A two-dimensional donor in a disc with a magnetic field: local-energy bounds

In effective atomic units, H = ½(−i∇ + A)² − 1/r acts in the 2D continuum region r < 1.5, with ψ = 0 at r = 1.5. The vector potential A_φ = 2r describes a uniform field B = 4. States go as e^(imφ). Bound E, the lowest level with m = −2, from both sides. Levels are counted within that sector.

Bounds, including intermediate ones, are rounded outwards (lower ones down, upper ones up). Gaps and shortfalls come from the printed numbers.

Here ½(m/r + A_φ)² = 2/r² − 4 + 2r². The terms −4 + 2r² are at least −4. Removing the wall at r = 1.5 lowers every level, to the Coulomb level n = 2 + 1/2 = 5/2, so E ≥ −1²/(2·2.5²) − 4 = −4.080. A share 0.12 of the kinetic energy holds −1/r above its level n = 5/2, −0.08/0.12. The other 0.88 sees the empty cavity, whose lowest level exceeds 5.861, so E ≥ 0.88·5.861 − 0.08/0.12 − 4 ≥ 0.4910. The tangent 1/r ≤ (15/32)/r² + 8/15 turns the empty cavity's Bessel order 2 into 7/4. That function's first positive zero exceeds 4.816, so E ≥ 4.816²/4.5 − 8/15 − 4 ≥ 0.6208.

Put r = 1.5x and write the radial function as r² f(x). On 0 < x < 1,
  Hf = [−4x f″ − 20f′ − (12 + 72x − 81x³)f]/(18x).
The boundary condition is f(1) = 0. If f > 0 inside, E lies between the extremes of the local energy e = Hf/f (Barta). For e to stay finite, f needs f′(0) = −(3/5)f(0) (the cusp) and f″(1) = −5f′(1).

For f = a₀ + a₁x + a₂x² + a₃x³ that means 3a₀ + 5a₁ = 0, a₀ + a₁ + a₂ + a₃ = 0 and 5a₁ + 12a₂ + 21a₃ = 0, so f = 15 − 9x − 19x² + 13x³ = (1 − x)(15 + 6x − 13x²). Then e = (−20 − 92x + 717x² + 162x³ − 351x⁴)/(90 + 36x − 78x²), which is least near x = 0.06 and greatest at x = 1, so −0.25 ≤ E ≤ 26/3.

Degree 4 allows:
  f = (1 − x)(20 + 8x − 43x² + 21x³) = 20 − 12x − 51x² + 64x³ − 21x⁴,
  f′ = −12 − 102x + 192x² − 84x³,
  f″ = −102 + 384x − 252x²,
  18x·Hf = 1152x − 3900x² + 7212x³ − 5328x⁴ − 2619x⁵ + 5184x⁶ − 1701x⁷,
  e = (384 − 916x + 1488x² − 288x³ − 1161x⁴ + 567x⁵)/(120 + 48x − 258x² + 126x³).
Expand both polynomials in x^j(1 − x)^(5 − j):
j | numerator | denominator | ratio
0 | 384 | 120 | 3.20
1 | 1004 | 648 | 1.55
2 | 1664 | 1134 | 1.47
3 | 2520 | 840 | 3.00
4 | 983 | 270 | 3.64
5 | 74 | 36 | 2.06
The denominators are positive, so f has no other zero and e is a weighted mean of the ratios. Rows 2 and 4, rounded outwards, prove 1.46 ≤ E ≤ 3.65. Subdivision sharpens that to 1.97 ≤ E ≤ 3.20, with e least near x = 0.33.

Degree 9 does better:
  f = (1 − x)(335 + 134x − 622x² − 231x³ + 555x⁴ + 517x⁵ − 1065x⁶ + 573x⁷ − 106x⁸) = 335 − 201x − 756x² + 391x³ + 786x⁴ − 38x⁵ − 1582x⁶ + 1638x⁷ − 679x⁸ + 106x⁹,
  f′ = −201 − 1512x + 1173x² + 3144x³ − 190x⁴ − 9492x⁵ + 11466x⁶ − 5432x⁷ + 954x⁸,
  f″ = −1512 + 2346x + 9432x² − 760x³ − 47460x⁴ + 68796x⁵ − 38024x⁶ + 7632x⁷,
  18x·Hf = 14580x − 9300x² − 23733x³ − 47025x⁴ + 262308x⁵ − 451113x⁶ + 418650x⁷ − 162474x⁸ − 80526x⁹ + 125046x¹⁰ − 54999x¹¹ + 8586x¹²,
  e = (4860 + 1760x − 6151x² − 21826x³ + 65610x⁴ − 84761x⁵ + 54789x⁶ + 631x⁷ − 26211x⁸ + 15471x⁹ − 2862x¹⁰)/(2010 + 804x − 3732x² − 1386x³ + 3330x⁴ + 3102x⁵ − 6390x⁶ + 3438x⁷ − 636x⁸).
Expand both polynomials in x^j(1 − x)^(10 − j):
j | numerator | denominator | ratio
0 | 4860 | 2010 | 2.4179
1 | 50360 | 20904 | 2.4091
2 | 228389 | 93954 | 2.4309
3 | 575526 | 238902 | 2.4090
4 | 909040 | 378768 | 2.4000
5 | 952577 | 392808 | 2.4250
6 | 663014 | 272724 | 2.4311
7 | 307051 | 126732 | 2.4228
8 | 92442 | 38100 | 2.4263
9 | 16403 | 6750 | 2.4301
10 | 1310 | 540 | 2.4259
Rows 4 and 6, rounded outwards, prove 2.3999 ≤ E ≤ 2.4311. Subdivision sharpens that to 2.4148 ≤ E ≤ 2.4275, with e least near x = 0.35.

The next level in the sector is Δ ≈ 9.50 higher. Polynomials fitted to flatten e about a numerical solution's energy, checked exactly, give:
degree | lower | upper | gap/Δ | seconds
5 | 1.9 | 3.0 | 0.12 | 0.008
7 | 2.389 | 2.453 | 0.0067 | 0.01
9 | 2.4199 | 2.4220 | 2.2e-4 | 0.02
11 | 2.420905 | 2.420943 | 4.0e-6 | 0.02
14 | 2.42092358 | 2.42092405 | 4.9e-8 | 0.03

At E ≈ 2.421 the eigenfunction's series begins 1 − 0.6x − 2.26x² + 1.15x³ + 2.56x⁴ − 1.18x⁵, and f/335 begins 1 − 0.6x − 2.26x² + 1.17x³ + 2.35x⁴ − 0.113x⁵. The printed f of degree 9 has ⟨r⟩ ≈ 0.8810, against 0.8809 for the eigenfunction (both uncertified). Its bounds are 0.0013 Δ apart, while its mean energy is only 1.8e-7 Δ above E (from unrounded values). The comparison bounds fall short of the best upper bound by 0.68 Δ (free atom), 0.20 Δ (shared kinetic energy) and 0.19 Δ (inverse-square tangent).

The sector's lowest level of H + g/r is concave in g, with slope ⟨1/r⟩. Local-energy bounds put it above 2.54401 at g = 0.1, above 2.29751 at g = −0.1 and below 2.42093 at g = 0. The two chords give 1.2308 ≤ ⟨1/r⟩ ≤ 1.2342.